Exactly solvable pieces for the spin-1 Heisenberg model on the simplex-decorated square-octagon lattice, J = (1/3, 1, 1, 1)

Spins 1 sit on the infinite square-octagon lattice with every site replaced by a fully connected group of sites, one for each of its bonds. Its 2D cell has twelve sites (A1 to A4, B1 to B8), and A4(0,−1) is A4 shifted by (0,−1) cells. Each cell's 18 bonds form four symmetry classes:
class 1, J₁ = 1/3: A1–B1, A1–B3, A2–B2, A2–B4, A3–B6, A3–B8, A4–B5, A4–B7 (making three-site paths)
class 2, J₂ = 1: B1–B3, B2–B4, B5–B7, B6–B8 (making dimers)
class 3, J₃ = 1: B1–B2, B3–B6, B4–B5, B7–B8 (making dimers)
class 4, J₄ = 1: A1–A4(0,−1), A2–A3(1,0) (making dimers)
H = Σ J Sᵢ·Sⱼ counts each bond once, with ħ = 1. Bound the ground-state energy per site, e.

Decimal bounds are rounded outwards (lower ones down, upper ones up). Gaps and percentages come from the printed numbers.

Let cₖ be the mean of ⟨S·S⟩ over class k. The classes have 2/3, 1/3, 1/3 and 1/6 bonds per site, so e = (2/9)c₁ + (1/3)c₂ + (1/3)c₃ + (1/6)c₄. An operator inequality on a small piece, averaged over its symmetry copies, constrains c₁, c₂, c₃ and c₄ in any state. Minimizing e under such constraints gives a lower bound. A piece's sites are numbered as listed, and a sum of spins shares its letter with its quantum number.

Single bonds allow −2 ≤ c₁, c₂, c₃, c₄ ≤ 1, so e ≥ −19/9, with the optimum c = (−2, −2, −2, −2).

Stars.
(a) On the two-arm star {A1, B1, A4(0,−1)}, K = S₂+S₃ and T = S₁+K give S₁·K = (1/2)T(T+1) − (1/2)K(K+1) − 1, with minimum −3 at (K, T) = (2, 1) (next −2 at (1, 0), then −1 at (1, 1) and (2, 2)). Its bonds 1–2 (class 1) and 1–3 (class 4) give c₁ + c₄ ≥ −3, which the last optimum's −4 violates.
(b) The two-arm star {B1, B2, B3} has the levels of (a). Its bonds 1–3 (class 2) and 1–2 (class 3) give c₂ + c₃ ≥ −3, which the last optimum's −4 violates.
(c) On the three-arm star {A1, B1, B3, A4(0,−1)}, K = S₂+S₃+S₄ and T = S₁+K give S₁·K = (1/2)T(T+1) − (1/2)K(K+1) − 1, with minimum −4 at (K, T) = (3, 2) (next −3 at (2, 1), then −2 at (1, 0)). Its bonds 1–2, 1–3 (class 1) and 1–4 (class 4) give 2c₁ + c₄ ≥ −4, which the last optimum's −6 violates.
By (a), (b) and (c), e = (1/9)(c₁ + c₄) + (1/3)(c₂ + c₃) + (1/18)(2c₁ + c₄) ≥ −1/3 − 1 − 2/9 = −14/9, now at c = (−1, −1, −2, −2).

Simplices.
(d) On the triangle {A1, B1, B3}, T = S₁+S₂+S₃ gives S₁·S₂ + S₁·S₃ + S₂·S₃ = (1/2)T(T+1) − 3, with minimum −3 at T = 0 (next −2 at 1, then 0 at 2). Its bonds 1–2, 1–3 (class 1) and 2–3 (class 2) give 2c₁ + c₂ ≥ −3, which the last optimum's −3 just meets.
They gain nothing, as c = (−1, −1, −2, −2) still satisfies the one inequality kept for these pieces.

Pieces with weighted inner bonds.
(e) On the tailed triangle {B1, B2, A1, B3}, K = S₃+S₄, L = S₂+K and T = S₁+L give 2S₁·L + S₃·S₄ = T(T+1) − L(L+1) + (1/2)K(K+1) − 4, with minimum −7 at (K, L, T) = (1, 2, 1) and (2, 3, 2) (next −6 at (0, 1, 0)). Its bonds 1–3, 3–4 (class 1), 1–4 (class 2) and 1–2 (class 3), counted with their weights, give 3c₁ + 2c₂ + 2c₃ ≥ −7, which the last optimum's −9 violates.
By c₄ ≥ −2, (b) and (e), e = (1/6)c₄ + (5/27)(c₂ + c₃) + (2/27)(3c₁ + 2c₂ + 2c₃) ≥ −1/3 − 5/9 − 14/27 = −38/27, now at c = (−1/3, −4/3, −5/3, −2).

Trial states give upper bounds.
Point the spins in a plane, with A1 at 0°, A2 at 210°, A3 at 195°, A4 at 30°, B1 at 120°, B2 at 300°, B3 at 285°, B4 at 105°, B5 at 285°, B6 at 105°, B7 at 120°, B8 at 300°, and turn them by 195° and 210° per cell along the two axes. Then c₁ = (1/8)cos 75° + (3/8)cos 90° + (3/8)cos 105° + (1/8)cos 120°, c₂ = cos 165°, c₃ = cos 180° and c₄ = cos 180°, so e ≤ −0.8502.
Put A3, A4, B2, B3, B5 and B8 down and A1, A2, B1, B4, B6 and B7 up in every cell. Then 4 of 8, 4 of 4, 4 of 4 and 2 of 2 bonds are antiparallel, so c = (0, −1, −1, −1) and e ≤ −5/6 < −0.8333.
On each antiparallel bond of class 2, 3 or 4, with i up and j down, now apply exp(−2iθ SˣᵢSʸⱼ), and write s = sin θ, u = cos θ. These gates commute, and a partner of spin S shortens a site's mean spin by u^(2S). Summing 2S over a site's partners gives m = 2 (A1, A2, A3, A4) and 4 (B1, B2, B3, B4, B5, B6, B7, B8). With g = uᵐ⁻¹, a gated bond's ⟨S·S⟩ is multiplied by gᵢgⱼ + s(gᵢ + gⱼ), and any other's by u^(2S) for each partner that its ends don't share:
  c₁ = 0
  c₂ = −u⁶ − 2su³
  c₃ = −u⁶ − 2su³
  c₄ = −u² − 2su
At s = 0.3, c ≈ (0, −1.2744, −1.2744, −1.4824) and e ≤ −1.0966.
Or isolate the bonds {A1, A4(0,−1)}, {A2, A3(1,0)}, {B1, B2}, {B3, B6}, {B4, B5} and {B7, B8}, repeated in every cell. Rotation-averaged ground states make all other bonds vanish. So e ≤ (−6 × 2)/12 = −1.

Each row keeps the pieces above it, except in the last column. Gaps run from the exact fractions above to the −1.0966 of the gated state, relative to its magnitude.
pieces added | inequalities kept for these pieces (the strongest for each left side) | e ≥ | gap | e ≥ from these and single bonds
single bonds | 8 | −2.1112 | 93% | −2.1112
stars | 7 | −1.5556 | 42% | −1.5556
simplices | 1 | −1.5556 | 42% | −1.7778
pieces with weighted inner bonds | 16 | −1.4075 | 28% | −1.5397
The last column also rests on:
  −2c₁ + c₂ ≥ −2, from weights 1 (2–3) and −1 (1–2, 1–3) on the triangle {A1, B1, B3}
  for simplices, e = (2/9)c₂ + (1/3)c₃ + (1/6)c₄ + (1/9)(2c₁ + c₂) ≥ −4/9 − 2/3 − 1/3 − 1/3 = −16/9
  for pieces with weighted inner bonds, e = (5/63)c₃ + (1/6)c₄ + (5/63)(−2c₁ + c₂) + (8/63)(3c₁ + 2c₂ + 2c₃) ≥ −10/63 − 1/3 − 10/63 − 8/9 = −97/63
Of the inequalities kept in all rows together, 18 aren't printed above, as no bound in the table needs them.

So −1.4075 ≤ e ≤ −1.0966. The gated state leaves slack 0.5176 in c₄ ≥ −2, 0.4512 in (b) and 1.9024 in (e). Multiplied by 1/6, 5/27 and 2/27, that is 28%, 27% and 45% of the gap of 0.3109. With e ≤ −1.0966, single bonds and the lettered inequalities force c₁ ≥ −1.206; c₂ ≤ 0.377; c₃ ≤ 0.044; c₄ ≤ −0.135.

Varying J₁ alone also uses:
  c₁ + c₃ ≥ −3, from equal weights on the two-arm star {B1, A1, B2}
  4c₁ + c₂ ≥ −5, from weights 2 (1–2, 1–3) and 1 (2–3) on the triangle {A1, B1, B3}
  2c₁ + c₂ + c₃ ≥ −4, from weights 1 (1–2, 1–3, 1–4, 3–4) on the tailed triangle {B1, B2, A1, B3}
  4c₁ + c₂ + 2c₄ ≥ −7, from weights 2 (1–2, 1–3, 1–4) and 1 (3–4) on the tailed triangle {A1, A4(0,−1), B1, B3}
The bound is then a broken line:
J₁ | optimal c | e ≥
0 to 3/4 | (−1/3, −4/3, −5/3, −2) | −4/3 − (2/9)J₁
3/4 to 17/16 | (−3/5, −3/5, −2, −2) | −6/5 − (2/5)J₁
17/16 to 11/8 | (−1, 0, −2, −3/2) | −11/12 − (2/3)J₁
11/8 to 2 | (−4/3, 1/3, −5/3, −1) | −11/18 − (8/9)J₁